Quantum bond vibrations in a C₁₈H₁₂ skeleton with one four-membered ring and three six-membered rings

In a Su–Schrieffer–Heeger model without Coulomb terms, 18 π electrons in all, each of spin ½, move on 18 carbon atoms, bonded along 1–2–3–4–5–6–1, 2–18–17–3, 4–10–11–12–13–14–15–16–11, 5–7–8–9–10. The one-electron matrix h has −t on each of the 21 bonds, and each t is the coordinate of its own untruncated oscillator, with the potential (t − 1)²/κ and the quantum ω. In units of an unstrained bond's hopping, κ = 0.6 and ω = 0.2. Enclose the ground energy E, counted from the free oscillators' zero-point energy.

Bounds are rounded outwards (lower ones down, upper ones up), and both terms of a bond's energy are rounded so as to lower it. The tables' gaps come from the printed numbers.

At t = 1, det(x + h) = (x − 1)(x + 1)(x¹⁶ − 20x¹⁴ + 158x¹² − 634x¹⁰ + 1384x⁸ − 1632x⁶ + 957x⁴ − 216x² + 4). The occupied Hückel levels are −2.522, −2.162, −1.893, −1.516, −1.196, −1.068, −1.000, −0.702, −0.142, which before rounding give −24.404. A Lewis structure that doubles 1–6, 2–18, 3–17, 4–10, 5–7, 8–9, 11–16, 12–13, 14–15, at t = 1.6, gives E ≤ −9·2.6 = −23.4.

At any geometry the electrons' energy is at least −tr|X|, with X = h − μ, and tr|X| ≤ tr(A + XA⁻¹X)/2 for every matrix A > 0. That is quadratic in the t's, so H lies above a set of softened harmonic oscillators. For μ = 0 and a diagonal A, each atom adds −A/2. A bond gains −ct², with c the mean of 1/A on its two atoms, and its ground energy is −c/(1 − κc) + (ω/2)(√(1 − κc) − 1).
A = 2.1, as in McClelland's bound, gives E ≥ −18·1.05 − 21(0.6667 + 0.0155) = −33.2262. Better, take A = 2 on the twelve atoms with two bonds and 2.4 on the six atoms with three bonds:
eight bonds of type 2–2: c = 1/2, 1 − κc = 7/10, energy −0.7143 − 0.0164
eight bonds of type 2–3: c = 11/24, 1 − κc = 29/40, energy −0.6322 − 0.0149
five bonds of type 3–3: c = 5/12, 1 − κc = 3/4, energy −0.5556 − 0.0134
So E ≥ −(12·2 + 6·2.4)/2 − 8·0.7307 − 8·0.6471 − 5·0.569 = −33.0674.

From above, relaxing the bonds to t = 1 + κp, with p the bond order, moves the levels to −3.34, −2.91, −2.56, −2.06, −1.65, −1.41, −1.41, −1.05, −0.48, at an elastic cost of 4.685. From the unrounded levels, that determinant gives E ≤ −29.047, and mixing in states with one phonon and one electron–hole pair gives E ≤ −29.160 (40 ms). The unrounded levels' HOMO–LUMO gap goes from 0.285 to 0.956. The tables give upper minus lower bound relative to the upper bound's gain over Hückel, here 4.756. The choice A = |X|, with μ at the Fermi level, makes the inequality exact at one geometry. At the relaxed one its diagonal is 1.85, 1.95, 1.90, 2.10, 2.13, 1.74, 1.77, 1.85, 1.78, 2.05, 2.13, 1.81, 1.87, 1.84, 1.87, 1.81, 1.65, 1.63. The first two rows are worked above, and each later bound is a separate certificate with a full matrix A.
A | E ≥ | gap
a number | −33.2262 | 85%
by number of bonds | −33.0674 | 82%
|X| with every t ≈ 1.35 | no bound: the oscillators are unstable | undefined
|X| at the relaxed geometry | −29.596 | 9.2%
optimized (10 ms) | −29.578 | 8.8%

At the relaxed geometry the comparison potential touches the true one and is convex, so for classical nuclei that geometry is the global minimum (to 10⁻⁶ in energy). The optimized A leaves frequencies of 0.40 to 0.88 times ω. Against the determinant it loses 0.531, 3.2% of that in the potential's minimum and 96.8% in zero-point energy, while the phonon admixture gains 0.113. Uncertified:
bonds | Hückel p | relaxed t | mean t in the lower bound
1–2 | 0.69 | 1.40 | 1.39
1–6 | 0.62 | 1.40 | 1.39
2–3 | 0.61 | 1.39 | 1.34
2–18 | 0.18 | 1.07 | 1.12
3–4 | 0.63 | 1.37 | 1.36
3–17 | 0.19 | 1.08 | 1.13
4–5 | 0.46 | 1.30 | 1.29
4–10 | 0.48 | 1.28 | 1.29
5–6 | 0.61 | 1.36 | 1.34
5–7 | 0.53 | 1.31 | 1.32
7–8 | 0.73 | 1.45 | 1.43
8–9 | 0.59 | 1.34 | 1.35
9–10 | 0.68 | 1.43 | 1.41
10–11 | 0.39 | 1.21 | 1.21
11–12, 11–16 | 0.61 | 1.37 | 1.37
12–13, 15–16 | 0.68 | 1.41 | 1.40
13–14, 14–15 | 0.66 | 1.40 | 1.39
17–18 | 0.91 | 1.57 | 1.52

one change | range of relaxed t | E ≥, relaxed A | E ≥, optimized A | E ≤ | gap
ω = 0.03 | as above | −29.131 | −29.130 | −29.066 | 1.4%
ω = 0.3 | as above | −29.870 | −29.830 | −29.209 | 13%
ω = 0.5 | as above | −30.418 | −30.316 | −29.296 | 21%
ω = 1 | as above | −31.787 | −31.441 | −29.470 | 39%
κ = 0.1 | 1.02 to 1.09 | −25.306 | −25.301 | −25.196 | 13%
κ = 0.2 | 1.03 to 1.19 | −26.183 | −26.174 | −25.988 | 12%
κ = 0.3 | 1.04 to 1.28 | −27.046 | −27.034 | −26.781 | 11%
κ = 1.2 | 1.10 to 2.17 | unstable | −34.595 | −33.935 | 6.9%
κ = 1.5 | 1.11 to 2.47 | unstable | −37.093 | −36.331 | 6.4%